Young-diagram inequalities for an SU(4) strip with three sites, one heptagon and one octagon per cell

For each n ∈ ℤ, the sites aₙ, bₙ and cₙ have four states (colours), P swaps two sites, and

H = Σₙ [P(aₙ, aₙ₊₁) + P(aₙ, bₙ₊₁) + P(cₙ, aₙ₊₂) + P(bₙ, cₙ₊₁)].

Bound the ground-state energy per cell, e, in exact rationals.

Bounds are rounded outwards (lower ones down, upper ones up), but values after ≈ are rounded to the nearest. The gap and percentages come from the printed bounds.

Averaged over n, let x = ⟨P(aₙ, aₙ₊₁)⟩, y = ⟨P(aₙ, bₙ₊₁) + P(cₙ, aₙ₊₂)⟩/2 and z = ⟨P(bₙ, cₙ₊₁)⟩, so that e = x + 2y + z. A block here is two groups of sites, with one coupling inside each and one between them. The sum P(A) of all swaps in a group equals Σ(column − row) over the boxes of its Young diagram, which has at most four rows and is written by row lengths. The swaps across are P(A; B) = P(A ∪ B) − P(A) − P(B), and α⊗β → γ gives the diagrams of A, B and A ∪ B. A block's lowest level, averaged over its images under the lattice's symmetries, is a linear inequality on the means, and a linear program combines these.

Single bonds give x ≥ −1, y ≥ −1 and z ≥ −1, so e ≥ −1 − 2 − 1 = −4. Such blocks of three or four gain nothing in x, y and z alone.

Blocks of five sites:
- P(c₁, a₂, a₄, b₄; a₃) is least for [211]⊗[1] → [2111], at −5 + 2 = −3, so x + y ≥ −3/2 (the last optimum had −2).
Then e = (x + y) + y + z ≥ −3/2 − 1 − 1 = −7/2 = −3.5. An optimal point is x = −1/2, y = −1, z = −1. Such blocks of six gain nothing in x, y and z alone.

Bring in the uncoupled p = ⟨P(aₙ, bₙ) + P(cₙ, aₙ₊₁)⟩/2, q = ⟨P(bₙ, bₙ₊₁) + P(cₙ, cₙ₊₁)⟩/2, r = ⟨P(aₙ, cₙ₊₁) + P(bₙ, aₙ₊₂)⟩/2 and t = ⟨P(aₙ, cₙ₊₂) + P(bₙ, aₙ₊₃)⟩/2, which must cancel in the end:
- 2P(a₁, b₃, c₃; a₂, b₂) − P(a₂, b₂) is least for [111]⊗[2] → [2111], at 2(−5 + 3 − 1) − 1 = −7, tied with [21]⊗[11] → [2111] and [21]⊗[2] → [221], so 2x + 4y + 2z − p + 2q + 2r ≥ −7.
- 3P(a₂, b₂, c₃; a₁) − P(a₂, b₂, c₃) is least for [111]⊗[1] → [1111], at 3(−6 + 3) − (−3) = −6, tied with [21]⊗[1] → [211] and [3]⊗[1] → [31], so 3x + 3y − z − p − r + 3t ≥ −6.
- P(c₁, a₂, c₂, a₄, b₄; a₃) is least for [221]⊗[1] → [2211], at −5 + 2 = −3, tied with [311]⊗[1] → [3111], so 2x + 2y + p ≥ −3.
- 2P(a₁, c₃; b₂) − P(a₁, c₃) is least for [11]⊗[1] → [111], at 2(−3 + 1) − (−1) = −3, tied with [2]⊗[1] → [21], so 2y + 2z − t ≥ −3.
- 2P(c₂, c₃; a₁) − P(c₂, c₃) is least for [11]⊗[1] → [111], at 2(−3 + 1) − (−1) = −3, tied with [2]⊗[1] → [21], so −q + 2r + 2t ≥ −3.
Then e = (6/23)(x + y) + (1/46)(2x + 4y + 2z − p + 2q + 2r) + (3/23)(3x + 3y − z − p − r + 3t) + (7/46)(2x + 2y + p) + (11/23)(2y + 2z − t) + (3/23)z + (1/23)(−q + 2r + 2t) ≥ −9/23 − 7/46 − 18/23 − 21/46 − 33/23 − 3/23 − 3/23 = −80/23 ≈ −3.4783. An optimal point is x = −12/23, y = −45/46, z = −1, p = 0, q = 8/23, r = −17/46, t = −22/23.

All two-group blocks of up to six among nine consecutive sites (ordered a₁, b₁, c₁, a₂, …), with 16 unknowns, give e ≥ −3.4538 from 12 inequalities, a separate certificate that is not printed. The uncoupled p, q, r and t were picked with hindsight, by trying subsets of the means in this program's certificate.

From above, take products of antisymmetrized blocks. A swap is −1 inside one, and between blocks its mean is the chance of equal colours. Periods of 1, 2, 3 and 4 cells were searched.
- Single sites, repeated every two cells: give colour 1 to a₁, b₁, colour 2 to c₁, a₂ and colour 3 to b₂, c₂. Then x = 0, y = 0 and z = 0, so e ≤ 0.
- Pairs, repeated every four cells: antisymmetrize a₁a₂ in colours {1, 2}, b₁c₂ in colours {1, 2}, b₂c₃ in colours {3, 4}, a₃a₄ in colours {3, 4}, b₃c₄ in colours {3, 4} and b₄c₅ in colours {1, 2}. Then x = (−2×1 + 2×0)/4 = −1/2, y = 0 and z = −1, so e ≤ −3/2 = −1.5.
- Up to four sites, repeated every three cells: antisymmetrize c₁a₃b₄ in colours {1, 2, 3}, c₂a₄b₅ in colours {1, 2, 4} and c₃a₅b₆ in colours {1, 3, 4}. Then x = 2/9, y = −1 and z = 2/9, so e ≤ −14/9 ≈ −1.5556.

Numerically, weighted clusters of 8 sites certify e ≥ −3.555 (0.4 s for the best cluster tried), and a matrix-product state of bond dimension 32 certifies e ≤ −2.056 (48 s). The gap between the rational bounds −3.4538 (from all two-group blocks) and −14/9 is 1.90, about 62% of the best upper bound's depth below the infinite-temperature energy of 1.

The matrix-product state has x = −0.547, y = −0.311, z = −0.887, p = 0.170, q = 0.254, r = 0.255 and t = 0.039 (uncertified).